The 2pσ level of NHe⁸⁺ at R = 0.8 bohr

An electron in ℝ³ has H = −½Δ − 7/r_A − 2/r_B in atomic units, with A and B fixed 0.8 apart. In ξ = (r_A+r_B)/0.8 and η = (r_B−r_A)/0.8, 2pσ has axial angular momentum m = 0, no node in ξ and one node in η. We enclose the 2pσ eigenvalue E.

Bounds are rounded outwards (lower ones down, upper ones up). Gaps and percentages come from the printed numbers, unless stated otherwise.

At R = 0 the level is the 2p state of charge 9, at −81/8. 1sσ and 2pσ never cross, so at large R they end at −49/2 (n = 1 on A) and −49/8 (n = 2 on A), 2pσ with parabolic numbers n₁ = 0, n₂ = 1.

With E = −(25/8)p², 2r_Ar_B(H−E) splits into
X = −∂(ξ²−1)∂ + p²(ξ²−1) − 7.2ξ on ξ > 1 and Y = −∂(1−η²)∂ + p²(1−η²) − 4η on |η| < 1.
Let α be X's lowest eigenvalue, and β Y's second. Both grow with p, and they cancel at the p of 2pσ. So any p and λ with α ≥ λ ≥ −β prove E ≥ −(25/8)p², and the reverse inequalities prove the reverse.

For a lower bound take p = 1.825 and λ = −4.66, and put ν = 7.2/2p = 144/73 and x = 3.65(ξ−1). Expand in Laguerre functions, f = e^(−x/2) Σ cₖLₖ(x). X is the diagonal 7.3(k+1/2) − ν(ν−1) − 7.2, plus D†D with D = x d/dx + x/2 − 71/73. D†D is a sum of squares that link neighbouring k. Dropping the squares that reach k ≥ 2 can only lower X + 4.66. It leaves a diagonal tail ≥ 13.7 and this form, exact in the proof and rounded here:
−0.8086c₀² + 6.491c₁² + (0.9726c₀ + c₁)².
Gaussian elimination, here and below on the exact form, gives the pivots 0.137 (c₀), 0.607 (c₁). Each negative one counts an eigenvalue under λ, and with no negative pivot, α ≥ −4.66.

On series Σ (2l+1)uₗPₗ(η) of Legendre polynomials, Y − 4.66 has the form Σ [(2l+1)(l²+l−8.66)uₗ² + 4(l+1)(uₗ−uₗ₊₁)² + 3.330625(l+1)(l+2)(uₗ−uₗ₊₂)²/(2l+3)]. Dropping the squares that reach l ≥ 5 leaves a tail ≥ 21.34 and this symmetric 5×5 band matrix:
l | diagonal | to l+1 | to l+2 | pivot
0 | −2.440 | −4 | −2.220 | −2.44
1 | −3.983 | −8 | −3.997 | 2.58
2 | 14.63 | −12 | −5.710 | 9.27
3 | 55.38 | −16 | – | 11.2
4 | 123.8 | – | – | 52.4
With one negative pivot, β ≥ 4.66 and E ≥ −(25/8)(1.825)² ≥ −10.41.

For an upper bound keep every square, but set the coefficients with k ≥ 2 or l ≥ 5 to zero, which can only raise α and β. At p = 1.81, λ = −4.69 and ν = 360/181, X + 4.69 gives
−0.8570c₀² + 6.383c₁² + (0.9890c₀ + c₁)² + (−0.01105c₁)²,
which is about −0.12 at (c₀, c₁) = (6, −1), so α < −4.69. Y − 4.69 gives Σ [(2l+1)(l²+l−8.69)uₗ² + 4(l+1)(uₗ−uₗ₊₁)² + 3.2761(l+1)(l+2)(uₗ−uₗ₊₂)²/(2l+3)]:
l | diagonal | to l+1 | to l+2 | pivot
0 | −2.506 | −4 | −2.184 | −2.51
1 | −4.139 | −8 | −3.931 | 2.25
2 | 14.35 | −12 | −5.616 | 7.18
3 | 62.38 | −16 | – | 0.370
4 | 152.3 | – | – | −2546
With 2 negative pivots, β < 4.69 and E < −10.23.

Keeping N Laguerre and L Legendre terms, and tuning p, gives these bounds on E. The spreads are the distances between the two bounds on α, and on β, at the true p.
N | L | α spread | β spread | lower | upper | gap/(−E) | time
0 | 0 | – | – | −63.9 | none | – | 3 ms
2 | 3 | 5×10⁻⁶ | 0.9 | −11.8 | −9.9 | 18% | 6 ms
2 | 5 | 5×10⁻⁶ | 0.03 | −10.347 | −10.291 | 0.54% | 6 ms
2 | 7 | 5×10⁻⁶ | 5×10⁻⁵ | −10.29376 | −10.29364 | 0.0012% | 7 ms
2 | 9 | 5×10⁻⁶ | 2×10⁻⁸ | −10.2936540 | −10.2936446 | 9.1×10⁻⁵% | 7 ms
3 | 9 | 6×10⁻⁸ | 2×10⁻⁸ | −10.29364681 | −10.29364664 | 1.7×10⁻⁶% | 6 ms
The first row, with no squares, solves 2p + 3.6/p − 12.96/p² = 9.2. With long cuts but one whole group of squares omitted, the bound is −29.5 without 4(1−η) (187% too low), −19.9 without p²(1−η²) (93% too low) and −11.7 without D†D (14% too low).

Uncertified, the eigenfunctions of X and Y for 2pσ have ⟨ξ⟩ = 1.357, ⟨ξ²⟩ = 1.960, ⟨η⟩ = −0.253 and ⟨η²⟩ = 0.379. So ⟨1/r_A⟩ = (5/2)(1.357 − 0.253)/(1.960 − 0.379) = 1.75, ⟨1/r_B⟩ = (5/2)(1.357 + 0.253)/(1.960 − 0.379) = 2.55. Their unrounded values give ⟨−½Δ⟩ = 7.02 and, by the virial theorem, dE/dR = 4.1.

Stretching NHe⁸⁺ in 2pσ, cuts that reach a gap of 0.01% before rounding give:
R | p | N | L | E
0.4 | 0.96 | 3 | 6 | [−11.437, −11.436]
0.8 | 1.8 | 2 | 7 | [−10.294, −10.293]
1.2 | 2.5 | 2 | 8 | [−8.8376, −8.8371]
2 | 3.9 | 2 | 10 | [−7.4149, −7.4143]
3 | 5.6 | 2 | 11 | [−6.9010, −6.9003]
6 | 11 | 2 | 15 | [−6.4838, −6.4834]
At R = 0.4 the level is below both its limits, so neither −81/8 nor −49/8 bounds it from below.